A one-dimensional mixture of three Bose gases with contact repulsion

Spinless particles fill an infinite line, with ħ = 1, total density 1 and pair potentials λc δ(x − x′). We bound the ground-state energy per particle, E, at λ = 0.02, 0.2, 1 and 2.

Species | Density | Mass | c with A | c with B | c with C
A (boson) | 0.7 | 1 | 6 | 2 | 1
B (boson) | 0.2 | 1 | 2 | 4 | 2
C (boson) | 0.1 | 1 | 1 | 2 | 2

Bounds on E and e(γ) are rounded outwards (lower ones down, upper ones up). Gaps come from the printed numbers.

A Lieb–Liniger gas of density n, inverse mass μ and coupling g has the energy density μn³e(γ)/2, with γ = g/(μn). Here e rises from γ at weak coupling to π²/3, and is enclosed from its integral equation, at the unrounded γ. The lowest state of any symmetry is bosonic, so this is a lower bound for any set of species that share μ and g. Split H into such pieces, where the μ's of those that hold a species add to at most its 1/mass, and the g's of those that hold a pair to at most its λc. The pieces' energies add to a lower bound.

λ | Piece | n | μ | g | γ | e(γ) ≥ | Energy
0.02 | ABC | 1 | 0.22 | 0.02 | 0.0909 | 0.079811 | 0.008779
0.02 | AB | 0.9 | 0.18 | 0.02 | 0.123 | 0.10603 | 0.006957
0.02 | BC | 0.3 | 0.36 | 0.02 | 0.185 | 0.15357 | 0.000746
0.02 | A | 0.7 | 0.6 | 0.08 | 0.190 | 0.15753 | 0.016210
0.02 | B | 0.2 | 0.24 | 0.02 | 0.417 | 0.31366 | 0.000301
So E ≥ 0.03299.
0.2 | ABC | 1 | 0.22 | 0.2 | 0.909 | 0.5938 | 0.06532
0.2 | AB | 0.9 | 0.2 | 0.2 | 1.11 | 0.6923 | 0.05047
0.2 | BC | 0.3 | 0.38 | 0.2 | 1.75 | 0.9616 | 0.00493
0.2 | A | 0.7 | 0.58 | 0.8 | 1.97 | 1.040 | 0.10345
0.2 | B | 0.2 | 0.2 | 0.2 | 5.00 | 1.768 | 0.00141
So E ≥ 0.2255.
1 | ABC | 1 | 0.29 | 1 | 3.45 | 1.463 | 0.2121
1 | AB | 0.9 | 0.24 | 1 | 4.63 | 1.705 | 0.1492
1 | BC | 0.3 | 0.47 | 1 | 7.09 | 2.052 | 0.0130
1 | A | 0.7 | 0.47 | 4 | 12.2 | 2.443 | 0.1969
So E ≥ 0.571. Unused coupling: BB 1.
2 | ABC | 1 | 0.38 | 2 | 5.26 | 1.811 | 0.3441
2 | AB | 0.9 | 0.3 | 2 | 7.41 | 2.086 | 0.2281
2 | BC | 0.3 | 0.32 | 1.9 | 19.8 | 2.719 | 0.0117
2 | A | 0.7 | 0.32 | 8 | 35.7 | 2.951 | 0.1620
2 | C | 0.1 | 0.3 | 0.1 | 3.33 | 1.435 | 0.0002
So E ≥ 0.746. Unused coupling: BB 2.1, BC 0.1.

From above, a group of species shares one Lieb–Liniger wavefunction, with μ averaged over its particles and g over its pairs. Groups that overlap are independent, and add the mean field λc n n′ for each two of their species.

λ | Group | n | μ | g | γ | e(γ) ≤ | Energy
0.02 | A | 0.7 | 1 | 0.12 | 0.171 | 0.14321 | 0.024561
0.02 | BC | 0.3 | 1 | 13/225 | 0.193 | 0.15912 | 0.002148
Mean field adds 0.007000, so E ≤ 0.03371.
0.2 | A | 0.7 | 1 | 1.2 | 1.71 | 0.9467 | 0.16236
0.2 | BC | 0.3 | 1 | 26/45 | 1.93 | 1.025 | 0.01384
Mean field adds 0.07000, so E ≤ 0.2462.
1 | AB | 0.9 | 1 | 122/27 | 5.02 | 1.773 | 0.6463
1 | C | 0.1 | 1 | 2 | 20.0 | 2.725 | 0.0014
Mean field adds 0.1100, so E ≤ 0.758.
2 | ABC | 1 | 1 | 7.8 | 7.80 | 2.127 | 1.0635
So E ≤ 1.064.

Method | λ = 0.02 | λ = 0.2 | λ = 1 | λ = 2
E ≥, pieces of one species (0.03 s per λ) | 0.02592 | 0.1694 | 0.389 | 0.467
E ≥, pieces of up to two species (0.06 s) | 0.03259 | 0.2216 | 0.549 | 0.699
E ≥, pieces of up to three species (0.07 s) | 0.03299 | 0.2255 | 0.571 | 0.746
E ≤, all independent | 0.03373 | 0.2475 | 0.780 | 1.248
E ≤, one group | 0.03458 | 0.2633 | 0.782 | 1.064
E ≤, all apart | 0.04413 | 0.3190 | 0.870 | 1.136
E ≤, best grouping | 0.03371 | 0.2462 | 0.758 | 1.064
best gap/upper bound | 2.1% | 8.4% | 25% | 30%